Two-sided bounds on the π ionization energies of CH₂CHCHCHCHCHCHNH

C₇H₉N is the planar all-trans zigzag CH₂–CH–CH–CH–CH–CH–CH–NH, numbered 1 to 8 in that order. Its chain bonds lie in the yz plane at ±30° to +y, with the even atoms towards +z, and all its angles are 120°, with the zigzag continued by the H on N8. It has C1–C2 = 1.35, C2–C3 = 1.45, C3–C4 = 1.36, C4–C5 = 1.45, C5–C6 = 1.36, C6–C7 = 1.46, C7–N8 = 1.28, C–H = 1.09 and N–H = 1.01 Å. Ĥ is the Coulomb Hamiltonian of 8 π electrons (50 more are frozen) in 8 orbitals: π₁² π₂² π₃² π₄² of Hartree–Fock (RHF) in cc-pVDZ, and the 4 virtual π combinations closest to the STO-3G space. Its rounded integrals define a finite-basis problem, not the continuum one. Energies are in eV, with totals counted from E(RHF) = −324.718 Eh. The Fock levels are π₁ −13.27 (19% each on C6 and C7), π₂ −12.28 (20% each on C3 and N8), π₃ −10.37, π₄ −7.77 (21% on C6), π₅ 3.95 (19% on C3), π₆ 6.99, π₇ 9.67 and π₈ 11.34. Percentages are uncertified weights of orbitals on atoms and, below, of vectors in excitations i → a of the RHF determinant (only the largest are listed).

ψ is the lowest of 1764 ¹A′ states (in Cs). Bound the vertical ionization energies I₁ ≤ I₂ ≤ …, counted within each symmetry, to ²A″ states of C₇H₉N⁺ in the same orbitals, with trial spaces of up to n + 1 holes and n particles (1h, 2h1p, …) and sharp floors under higher levels. Bounds are rounded outwards. Widths are taken from the printed bounds; other table entries, intermediate steps and diagnostics use unrounded values.

As exceptions, the intervals for I + ε and comparisons between bounds come from the printed numbers. In the tables, the Ritz value θ₁ is an upper bound, and so is rounded up.

A converged Temple bound fixes ψ's energy at −2.8352. Counted from there, Ritz values θ_j are upper bounds on I_j. Let W be the Gram matrix of their residuals, with W₁₁ = σ₁². Let β_m be level m + 1, rounded down after an untimed diagonalization and proved by a Cholesky factorization, so that I_(m+1) ≥ β_m. If θ_m < β_m, the eigenvalues of the m×m matrix θ_j δ_jk − W_jk/√((β_m − θ_j)(β_m − θ_k)) are lower bounds on I₁ to I_m (Lehmann; Temple for m = 1).

²A″ has 2352 states, beginning with 86% π₄ hole, 76% π₃ hole, 67% π₂ hole and 66% π₁ hole, and β₁ = 10.20, β₂ = 11.65 and β₃ = 12.40. The bare π₄ hole has θ = 7.770 + 2.835, and 19% of its variance is from 2h1p terms; its largest part is 6.4% π₃ π₄ → π₅. At 3h2p, θ₁ = 8.214, θ₂ = 10.485, W₁₁ = 6.452, W₂₂ = 8.446 and |W₁₂| = 0.1117. Temple gives I₁ ≥ 8.214 − 6.452/(10.20 − 8.214) ≈ 4.96. For m = 2 the diagonal is 8.214 − 6.452/3.436 = 6.34 and 10.485 − 8.446/1.165 = 3.24, and the coupling 0.1117/√(3.436×1.165) = 0.0558, so I₁ ≥ 3.23 and I₂ ≥ 6.33.
space | size | ms | θ₁ | σ₁ | I₁ ≥ (m = 1) | I₁ ≥ (m = 2) | I₁ ≥ (m = 3) | I₂ without β₁ | I₃ without β₂
1h | 4 | 17 | 10.61 | 7.06 | – | – | – | ≤ 13.21 | ≤ 15.12
2h1p | 68 | 15 | 9.87 | 6.24 | −106 | – | – | ≤ 12.07 | ≤ 13.56
3h2p | 412 | 25 | 8.22 | 2.54 | 4.96 | 3.23 | −16.13 | [6.33, 10.49] | [6.67, 12.04]
4h3p | 1176 | 200 | 8.13 | 1.88 | 6.41 | 7.10 | 6.13 | [7.61, 10.30] | [8.60, 11.76]
5h4p | 1940 | 1300 | 8.040 | 0.434 | 7.952 | 7.987 | 7.996 | [10.06, 10.21] | [11.07, 11.67]
6h5p | 2284 | 2200 | 8.038 | 0.259 | 8.006 | 8.018 | 8.022 | [10.172, 10.206] | [11.563, 11.661]
At 6h5p, m = 3 is 2.0 times as tight as Temple. At 3h2p, m = 3 is 7.5 times looser than Temple.

The best bounds, including those from β, compare with Koopmans' theorem (ε is the Fock level, as rounded) as follows, for the distinct tabulated levels enclosed to within 2 eV:
state | largest part | I | width/I | Koopmans' −ε | I + ε
1 ²A″ | 86% π₄ hole | [8.022, 8.038] | 0.20% | 7.77 | [0.252, 0.268]
2 ²A″ | 76% π₃ hole | [10.20, 10.206] | 0.059% | 10.37 | [−0.170, −0.164]
3 ²A″ | 67% π₂ hole | [11.65, 11.661] | 0.094% | 12.28 | [−0.630, −0.619]